Classical Heisenberg spins on the honeycomb lattice, with J₁, J₂, J₃, J₄ and J₅

The infinite honeycomb lattice consists of the integer points (x, y) with x − y not divisible by 3, with metric R² = x² + xy + y². Each site has a classical unit vector S in three dimensions, and H = Σ J Sᵢ·Sⱼ, counting each pair once, with couplings labelled by symmetry class.

class | R² | example | pairs per site
1 | 1 | (1,0) to (0,1) | 3/2
2 | 3 | (2,0) to (0,1) | 3
3 | 4 | (−1,0) to (1,0) | 3/2
4 | 7 | (−2,0) to (0,1) | 3
5 | 9 | (−2,0) to (1,0) | 3

Bound the ground-state energy per site, E₀, for (J₁, J₂, J₃, J₄, J₅) = (4, 3, 3, 1, −3), (10, 2, −1, −1, 2), (−3, −1, −1, 1, 1) and (4, 2, 1, −1, −1).

Decimal bounds are rounded outwards (lower ones down, upper ones up). The field that saturates the spins is rounded up, and gaps come from the printed bounds.

The Luttinger–Tisza method relaxes |S| = 1 on every site to ⟨|S|²⟩ = 1 on average. The energy is then a quadratic form in Fourier modes, so E₀ ≥ min λ(k), where λ is the lowest eigenvalue of Λ = ½ Σ J e^(ik·r), summed over the separations r from one sublattice to another. Here k·r = ux + vy, and the sublattices are those of (0,1) and (1,0). The nonzero upper entries are
Λ₁₁ = Λ₂₂ = J₂(cos(2u−v) + cos(u+v) + cos(u−2v)) + J₅(cos 3u + cos(3u−3v) + cos 3v)
Λ₁₂ = (1/2)J₁(e^(i(u−v)) + e^(iv) + e^(−iu)) + (1/2)J₃(e^(2iu) + e^(−2iv) + e^(i(−2u+2v))) + (1/2)J₄(e^(i(3u−2v)) + e^(i(2u−3v)) + e^(i(u+2v)) + e^(i(−u+3v)) + e^(i(−2u−v)) + e^(i(−3u+v)))

Symmetric points of the zone, with some exact eigenvalues, are:
k₁ = (0°, 0°): (6J₂ + 6J₅ − 3J₁ − 3J₃ − 6J₄)/2, (3J₁ + 6J₂ + 3J₃ + 6J₄ + 6J₅)/2
k₂ = (120°, 0°): (6J₅ − 3J₂)/2 (×2)
k₃ = (120°, 60°): (J₁ − 2J₂ − 3J₃ + 2J₄ − 2J₅)/2, (3J₃ − J₁ − 2J₂ − 2J₄ − 2J₅)/2

For (4, 3, 3, 1, −3), in terms of each class's mean C = ⟨Sᵢ·Sⱼ⟩, the energy per site is E = 6C₁ + 9C₂ + (9/2)C₃ + 3C₄ − 9C₅ ≥ −63/2. A squared sum of the spins a, b, c, … of a cluster is never negative, and averaging it over the cluster's symmetry images constrains these means. Brackets give the classes of its pairs. Elaborate squares can do better than simple ones, but are listed only where they match the best bound from λ.
On the 6-site cluster a (1,−1), b (1,0), c (2,0), d (−1,1), e (0,1), f (0,2) [ab, bc, be, de, ef in class 1; ac, ae, bd, bf, ce, df in 2; ad, cf in 3; af, cd in 4], ⟨|a + b + c + d + e + f|²⟩ = 6 + 10C₁ + 12C₂ + 4C₃ + 4C₄, so L₁ = 3 + 5C₁ + 6C₂ + 2C₃ + 2C₄ ≥ 0.
On the 4-site cluster a (0,−2), b (−2,0), c (1,0), d (0,1) [cd in 1; ab in 3; ac, bd in 4; ad, bc in 5], ⟨|a − b + c − d|²⟩ = 4 − 2C₁ − 2C₃ + 4C₄ − 4C₅, so L₂ = 2 − C₁ − C₃ + 2C₄ − 2C₅ ≥ 0.
On a (0,1), b (3,1), c (0,2), d (0,4) [ac in 1; cd in 3; bc in 4; ab, ad, bd in 5], L₃ = ⟨|c + 2d − a − b|²⟩ = 7 − 2C₁ + 4C₃ − 2C₄ − 6C₅ ≥ 0. So E + 14 = (3/2)L₁ + (1/2)L₂ + (1/2)L₃ + 5(1 − C₅) ≥ 0.
In floating point, λ = −27/2, −27/2, −3/2 at the symmetric points. The least found is −13.5549, at k = (120°, 2.4°). A grid of N steps along each reciprocal period misses at most B(2π/N)²/8, where B sums bounds on Λ's second derivatives in those phases. With B = 68, the grids N = 8, 64, 8192 (refined only where needed, in interval arithmetic) have the least λ = −27/2, −13.5503, −13.55485, and so prove E₀ ≥ −18.8, −13.633, −13.5549, in 0.2 s.
Coplanar spins at azimuth k·r + φ on the site at r (one φ for each sublattice), with k = (120°, 2.4°), φ = (0°, −60°), all at polar angle 90° (as whenever none is given), have C = (0.02388, −0.49914, −0.04948, −0.01017, 0.99474) and E ≤ −13.5548. So −13.5549 ≤ E₀ ≤ −13.5548. Relative to the size of the upper bound, the gaps were 132% (bonds), 3.3% (squares) and 0.00074% (Luttinger–Tisza, all from the grid and rounding). The lower bound used only ⟨|S|²⟩ = 1, so it holds for every mode. The uniform mode has eigenvalue 27/2, so at magnetization M, E ≥ −13.5549 + 27.0549M², and a field h ≥ 54.11, which adds −hM, saturates the spins.

For (10, 2, −1, −1, 2), E = 15C₁ + 6C₂ − (3/2)C₃ − 3C₄ + 6C₅ ≥ −63/2.
On the centred triangle a (1,−1), b (1,0), c (2,0), d (0,1) [ab, bc, bd in 1; ac, ad, cd in 2], L₄ = ⟨|a + 2b + c + d|²⟩ = 7 + 12C₁ + 6C₂ ≥ 0.
On a (0,−1), b (1,0), c (2,0), d (0,1) [bc, bd in 1; ab, cd in 2; ad in 3; ac in 4], ⟨|b + c + d − a|²⟩ = 4 + 4C₁ − 2C₃ − 2C₄, so L₅ = 2 + 2C₁ − C₃ − C₄ ≥ 0.
On a (1,−1), b (−1,0), c (1,0), d (2,0), e (0,2) [ac, cd in 1; ab, ad, ce in 2; bc, de in 3; ae, be in 4; bd in 5], L₆ = ⟨|a + b + c + d − e|²⟩ = 5 + 4C₁ + 2C₂ − 4C₄ + 2C₅ ≥ 0.
On (0,1), (3,1), (0,4) [all pairs in class 5], ⟨|a + b + c|²⟩ = 3 + 6C₅, so L₇ = 1 + 2C₅ ≥ 0. So E + 109/8 = (7/8)L₄ + (3/2)L₅ + (3/8)L₆ + (21/8)L₇ ≥ 0.
Here λ = 3/2, 3, −19/2 at the symmetric points. The least found is −13.0080, at k = (39°, −39°). With B = 152/3, the grids N = 8, 64, 8192 have the least λ = −12.3866, −13.0046, −13.00798, and so prove E₀ ≥ −16.3, −13.066, −13.0080.
Coplanar spins with k = (39°, −39°), φ = (0°, −175.1°) have C = (−0.59324, 0.03067, 0.20942, 0.32923, −0.49859) and E ≤ −13.0079. So −13.0080 ≤ E₀ ≤ −13.0079. The gaps were 142% (bonds), 4.7% (squares) and 0.00077% (Luttinger–Tisza, all from the grid and rounding).

For (−3, −1, −1, 1, 1), E = −(9/2)C₁ − 3C₂ − (3/2)C₃ + 3C₄ + 3C₅ ≥ −15.
On the centred triangle a (−1,0), b (2,0), c (0,1), d (−1,3) [ac, bc, cd in 2; ab, ad, bd in 5], ⟨|a + b − c + d|²⟩ = 4 − 6C₂ + 6C₅, so L₈ = 2 − 3C₂ + 3C₅ ≥ 0.
On a (1,0), b (0,1), c (2,1), d (3,1), e (0,2) [ab, be, cd in 1; ac, ae, ce in 2; bc in 3; ad, de in 4; bd in 5], L₉ = ⟨|a − b − c + d + e|²⟩ = 5 − 6C₁ − 2C₂ + 2C₃ + 4C₄ − 2C₅ ≥ 0.
On the regular hexagon a (1,0), b (2,0), c (0,1), d (2,1), e (0,2), f (1,2) [ab, ac, bd, ce, df, ef in 1; ad, ae, bc, bf, cf, de in 2; af, be, cd in 3], ⟨|a − b − c + d + e − f|²⟩ = 6 − 12C₁ + 12C₂ − 6C₃, so L₁₀ = 1 − 2C₁ + 2C₂ − C₃ ≥ 0.
On the sites of L₆, ⟨|a + b − 2c + d + e|²⟩ = 8 − 8C₁ − 2C₃ + 4C₄ + 2C₅, so L₁₁ = 4 − 4C₁ − C₃ + 2C₄ + C₅ ≥ 0.
On a (1,0), b (2,0), c (0,1), d (3,1), e (0,2), f (1,3) [ab, ac, ce in 1; ae, bc, bd, ef in 2; be, df in 3; ad, bf, cf, de in 4; af, cd in 5], ⟨|a − b − c + d + e − f|²⟩ = 6 − 6C₁ − 4C₃ + 8C₄ − 4C₅, so L₁₂ = 3 − 3C₁ − 2C₃ + 4C₄ − 2C₅ ≥ 0. So E + 179/28 = (17/14)L₈ + (3/28)L₉ + (3/7)L₁₀ + (3/7)L₁₁ + (3/7)L₁₂ ≥ 0.
Here λ = −3, 9/2, −1 at the symmetric points. The least found is −6.2426, at k = (30°, −30°). With B = 30, the grids N = 8, 64, 8192 each have the least λ = −6.2426, and so prove E₀ ≥ −8.6, −6.279, −6.2427.
Coplanar spins with k = (60°, 30°), φ = (0°, 15°) have C = (0.7071, 1/3, 0.2357, −0.2357, −1/3) and E ≤ −6.2426. So −6.2427 ≤ E₀ ≤ −6.2426. The gaps were 140% (bonds), 2.4% (squares) and 0.0016% (Luttinger–Tisza, all from the grid and rounding).

For (4, 2, 1, −1, −1), E = 6C₁ + 6C₂ + (3/2)C₃ − 3C₄ − 3C₅ ≥ −39/2.
On the sites of L₃, L₁₃ = ⟨|2a − b + c − d|²⟩ = 7 + 4C₁ − 2C₃ − 2C₄ − 6C₅ ≥ 0.
On the sites of L₁, ⟨|b + d + f − a − c − e|²⟩ = 6 − 10C₁ + 12C₂ − 4C₃ − 4C₄, so L₁₄ = 3 − 5C₁ + 6C₂ − 2C₃ − 2C₄ ≥ 0.
On the sites of L₁₀, ⟨|a + b + c + d + e + f|²⟩ = 6 + 12C₁ + 12C₂ + 6C₃, so L₁₅ = 1 + 2C₁ + 2C₂ + C₃ ≥ 0.
On a (1,0), b (0,1), c (3,1), d (0,2) [ab, bd in 1; ad in 2; ac, cd in 4; bc in 5], ⟨|a + b − c + d|²⟩ = 4 + 4C₁ + 2C₂ − 4C₄ − 2C₅, so L₁₆ = 2 + 2C₁ + C₂ − 2C₄ − C₅ ≥ 0.
On the sites of L₉, L₁₇ = ⟨|a + b + c − d + e|²⟩ = 5 + 2C₁ + 6C₂ + 2C₃ − 4C₄ − 2C₅ ≥ 0. So E + 211/32 = (5/16)L₁₃ + (1/16)L₁₄ + (27/16)L₁₅ + (9/16)L₁₆ + (9/32)L₁₇ ≥ 0.
Here λ = −3/2, −6, −3/2 at the symmetric points. The least found is −6.2407, at k = (109.5°, 0°). With B = 104/3, the grids N = 8, 64, 8192 have the least λ = −5.5711, −6.2283, −6.2407, and so prove E₀ ≥ −8.3, −6.271, −6.2408.
Coplanar spins with k = (109.5°, 0°), φ = (0°, 180°) have C = (−0.11080, −0.48159, 0.18476, 0.08610, 0.90176) and E ≤ −6.2407. So −6.2408 ≤ E₀ ≤ −6.2407. The gaps were 212% (bonds), 5.7% (squares) and 0.0016% (Luttinger–Tisza, all from the grid and rounding).